Zero-point isotope shift between ²⁸Si¹⁹F and ²⁹Si¹⁹F

The ²Π state of ²⁸Si¹⁹F, not rotating and with electron spin ignored, is modelled in cm⁻¹ on the whole line by

H = −4.82719 d²/dx² + V, V = 38320y² − 1600y³ + 4300y⁴ − 800y⁵, y = 1 − e⁻ˣ < 1.

Here x = 1.8(r − 1.612) for a bond length r in Å, and the reduced mass 11.3148 u gives the kinetic coefficient K = 4.82719. V was fitted to CCSD(T)/def2-TZVPP energies from 1.41 to 1.97 Å (rms error 7 cm⁻¹ about its unrounded minimum) and made to keep a single well outside that range; the rounded numbers define H.

For ²⁹Si¹⁹F (reduced mass 11.4749 u) V is the same and K = 4.75984. With E(K) the lowest eigenvalue, bound Δ = E(4.82719) − E(4.75984), and the rms spread of r in ²⁸Si¹⁹F. All claims are about this model, not about experiment.

Bounds, including derived ones and any figure marked "at least", are rounded outwards (lower ones down, upper ones up). Percentages of Δ come from the printed bounds, and ⟨V⟩ is the printed upper bound less the kinetic energy.

Sturm's theorem gives V ≥ 38200(y − 9×10⁻⁵)² − 0.08, a Morse curve, so at each K used below

E(K) ≥ 0.99991√(38200K) − K/4 − 0.08.

This is 428.09 for ²⁸Si¹⁹F and 425.10 for ²⁹Si¹⁹F. The state exp(−px − be⁻ˣ) has kinetic energy Kp/2. For ²⁸Si¹⁹F, p = 88.77 and b = 89.3 give 214.25483 and ⟨V⟩ ≈ 214.97831, so E ≤ 429.23314, with energy variance 4.024. For ²⁹Si¹⁹F, p = 89.37 and b = 89.9 give 212.69345 and ⟨V⟩ ≈ 213.54075, so E ≤ 426.23420, with energy variance 3.965. From V ≥ 38000y², the next levels are at least 1274 and 1265.1. Temple's inequality subtracts 4.024/844.77 and 3.965/838.87, leaving the lower bounds 429.22837 and 426.22946.

Subtracting gives 1.8 ≤ Δ ≤ 4.2 with the Morse bound. But H is linear in K, so E(K) is concave, and the slope Δ/0.06735 lies between those of chords reaching a distance h further out on either side, to fictitious masses. Errors in E are then multiplied by 0.06735/h, while curvature costs more as h grows. With h = 0.7, the Morse formula gives E(5.52719) ≥ 457.99 and E(4.05984) ≥ 392.67, so

(457.99 − 429.23314)/0.7 ≤ Δ/0.06735 ≤ (426.2342 − 392.67)/0.7, or 2.76 ≤ Δ ≤ 3.23.

The table repeats this with three grades of bound on E, each also calculated at the fictitious masses. The last multiplies the trial state by a sextic in y (6 ms per mass), which gives [429.2316968, 429.2316970] and [426.2327979, 426.2327980] for the two real ones.

Δ from | Morse | Temple | Temple, 7 functions
subtraction | [1.8, 4.2] | [2.9941, 3.0037] | [2.9988988, 2.9988991]
h = 2 | [2.68, 3.45] | [2.72, 3.42] | [2.72, 3.42]
h = 0.7 | [2.76, 3.23] | [2.88, 3.14] | [2.88, 3.13]
h = 0.2 | [2.56, 3.42] | [2.956, 3.044] | [2.957, 3.042]
h = 0.05 | [1.4, 4.6] | [2.973, 3.024] | [2.980, 3.018]
h = 0.01 | [−5, 11] | [2.954, 3.043] | [2.986, 3.012]

With the Morse bound, chords at h = 0.7 narrow the width from 80% of Δ to 16%. With Temple's, subtraction (0.32% of Δ) beats the best chords (1.7%, at h = 0.05). With 7 functions, subtraction (1.0×10⁻⁵% of Δ) beats the best chords (0.87%, at h = 0.01). The table's best ends give 2.9988988 ≤ Δ ≤ 2.9988991 cm⁻¹. The harmonic rule √38320·(√4.82719 − √4.75984) = 3.01090 is too high by at least 0.011; less the Morse term 0.06735/4 it is 2.99406, too low by at least 0.0048.

The slope dE/dK is ⟨−d²/dx²⟩. Chords to K = 4.82719 ± 0.005, with 11 functions, put it between 44.359 and 44.3822, so Heisenberg's inequality gives Var x ≥ 1/(4·44.3822). In the other direction, the sum rule Σₙ(Eₙ − E₀)|x₀ₙ|² = 4.82719 gives Var x ≤ 4.82719/(E₁ − E₀). From V ≥ 38300(y − 0.0004)² − 2, E₂ ≥ 2116, and Lehmann's method with 10 functions proves E₁ − E₀ ≥ 851.495. Dividing by the scale 1.8 Å⁻¹, the rms spread of r in ²⁸Si¹⁹F lies in [4.169, 4.183] pm. A grid solution has 4.177 pm, with 0.61% of the sum rule beyond n = 1 (both uncertified). The harmonic value 4.16179 pm is too low by at least 0.0072 pm.

Gaps and ratios use the printed bounds unless stated. Intermediate decimals and uncertified values are each rounded from full precision.